The Neumann gap of a polyomino of 19 squares

A · · · · · B
C · · D E F G
H I J K L M N
O · P · Q R ·
S · · · · · ·

With ∂ψ/∂n = 0 on the boundary of these 19 unit squares, the continuum −∇² has λ₁ = 0. Bound λ₂. Refine the bounds with high-order elements.

Bounds are rounded outwards (lower ones down, upper ones up). Widths come from the printed bounds.

Let m be the mean of ψ on a square. Over adjacent pairs, Σ(m − m′)² ≤ ∫|∇ψ|², and the variance within the squares is at most ∫|∇ψ|²/π². Adding the variances between and within them gives 1/λ₂ ≤ 1/a + 1/π², where a is the gap of the squares' graph Laplacian.

Dropping EL, FM, GN and QR leaves a tree. Join every pair of squares by its path. By Cauchy–Schwarz, 19/a is at most the largest total length of the paths through one link.

link | smaller side | sizes | each side's summed distances to it | total length
JK | ACHIJOPS | 8, 11 | 18, 26 | 8×11 + 11×18 + 8×26 = 494
IJ | ACHIOS | 6, 13 | 11, 38 | 6×13 + 13×11 + 6×38 = 449
HI | ACHOS | 5, 14 | 6, 51 | 5×14 + 14×6 + 5×51 = 409
DK | BDEFG | 5, 14 | 10, 37 | 5×14 + 14×10 + 5×37 = 395
KL | LMNQR | 5, 14 | 6, 41 | 5×14 + 14×6 + 5×41 = 359
DE | BEFG | 4, 15 | 6, 51 | 4×15 + 15×6 + 4×51 = 354
EF | BFG | 3, 16 | 3, 66 | 3×16 + 16×3 + 3×66 = 294
LM | MNR | 3, 16 | 2, 56 | 3×16 + 16×2 + 3×56 = 248
FG | BG | 2, 17 | 1, 82 | 2×17 + 17×1 + 2×82 = 215
CH | AC | 2, 17 | 1, 68 | 2×17 + 17×1 + 2×68 = 187
HO | OS | 2, 17 | 1, 68 | 2×17 + 17×1 + 2×68 = 187
BG | B | 1, 18 | 0, 99 | 18 + 99 = 117
AC | A | 1, 18 | 0, 85 | 18 + 85 = 103
OS | S | 1, 18 | 0, 85 | 18 + 85 = 103
MN | N | 1, 18 | 0, 73 | 18 + 73 = 91
MR | R | 1, 18 | 0, 73 | 18 + 73 = 91
LQ | Q | 1, 18 | 0, 60 | 18 + 60 = 78
JP | P | 1, 18 | 0, 54 | 18 + 54 = 72

So a ≥ 1/26 and λ₂ ≥ 0.0383. The full Laplacian has the diagonal (1, 1, 2, 2, 3, 3, 3, 3, 2, 3, 3, 4, 4, 2, 2, 1, 2, 2, 1). With 0.0667 taken off it, the pivots are 0.933, 0.933, 0.862, 1.93, 2.42, 2.52, 1.46, 1.77, 1.37, 2.20, 1.83, 2.57, 2.78, 0.584, 1.03, 0.223, 1.03, −1.59, 0.00018. Only R's is negative, so a > 0.0667 and λ₂ ≥ 0.0662. From above, try a bilinear ψ with these corner values:

 23  23   ·   ·   ·   · −16 −16
 22  22   ·  −7  −8 −12 −15 −15
 20  18   9  −3  −8 −12 −14 −15
 20  18   7   1  −9 −12 −13 −15
 22  22   4   5 −12 −12 −13   ·
 23  23   ·   ·   ·   ·   ·   ·

Summed from A to S, ∫|∇ψ|² = (6 + 6 + 64 + 94 + 96 + 40 + 4 + 24 + 610 + 528 + 376 + 76 + 16 + 16 + 64 + 88 + 36 + 6 + 6)/6 = 1078/3, ∫ψ² = (18228 + 8652 + 15160 + 1564 + 3648 + 6340 + 7834 + 13008 + 6388 + 696 + 994 + 3820 + 5860 + 7318 + 15160 + 682 + 4572 + 5628 + 18228)/36 = 35945/9 and ∫ψ = 0. Without its mean, ψ gives λ₂ ≤ 0.0900. On triangles of diameter h, Crouzeix–Raviart elements with Liu's correction, and conforming linear ones, give these lower and upper bounds:

h | edges | lower | upper | width/upper | time
1 | 130 | 0.0716 | 0.0917 | 22% | 7 ms
1/2 | 488 | 0.0769 | 0.0852 | 9.7% | 10 ms
1/4 | 1888 | 0.0793 | 0.0826 | 4.0% | 30 ms
1/8 | 7424 | 0.0802 | 0.0816 | 1.7% | 0.2 s (also bounding λ₃ to λ₆)

The finest mesh also proves λ₃ ≥ ρ = 0.417. For a normalized trial state u of energy Λ < ρ and a field σ with div σ = −Λu and σ·n = 0 on the walls, let η² = ∫|σ − ∇u|². Lehmann–Goerisch gives 1/λ₂ ≤ 1/Λ + ρη²/(Λ²(ρ − Λ)).

degree | triangles | η² | lower | upper Λ | width/upper | time
2 | 76 | 0.0027 | 0.0795 | 0.08281 | 4.0% | 10 ms
3 | 268, graded | 3.34×10⁻⁵ | 0.080901 | 0.080943 | 0.052% | 30 ms
4 | 460, graded | 9.3×10⁻⁷ | 0.0809178 | 0.0809190 | 0.0015% | 80 ms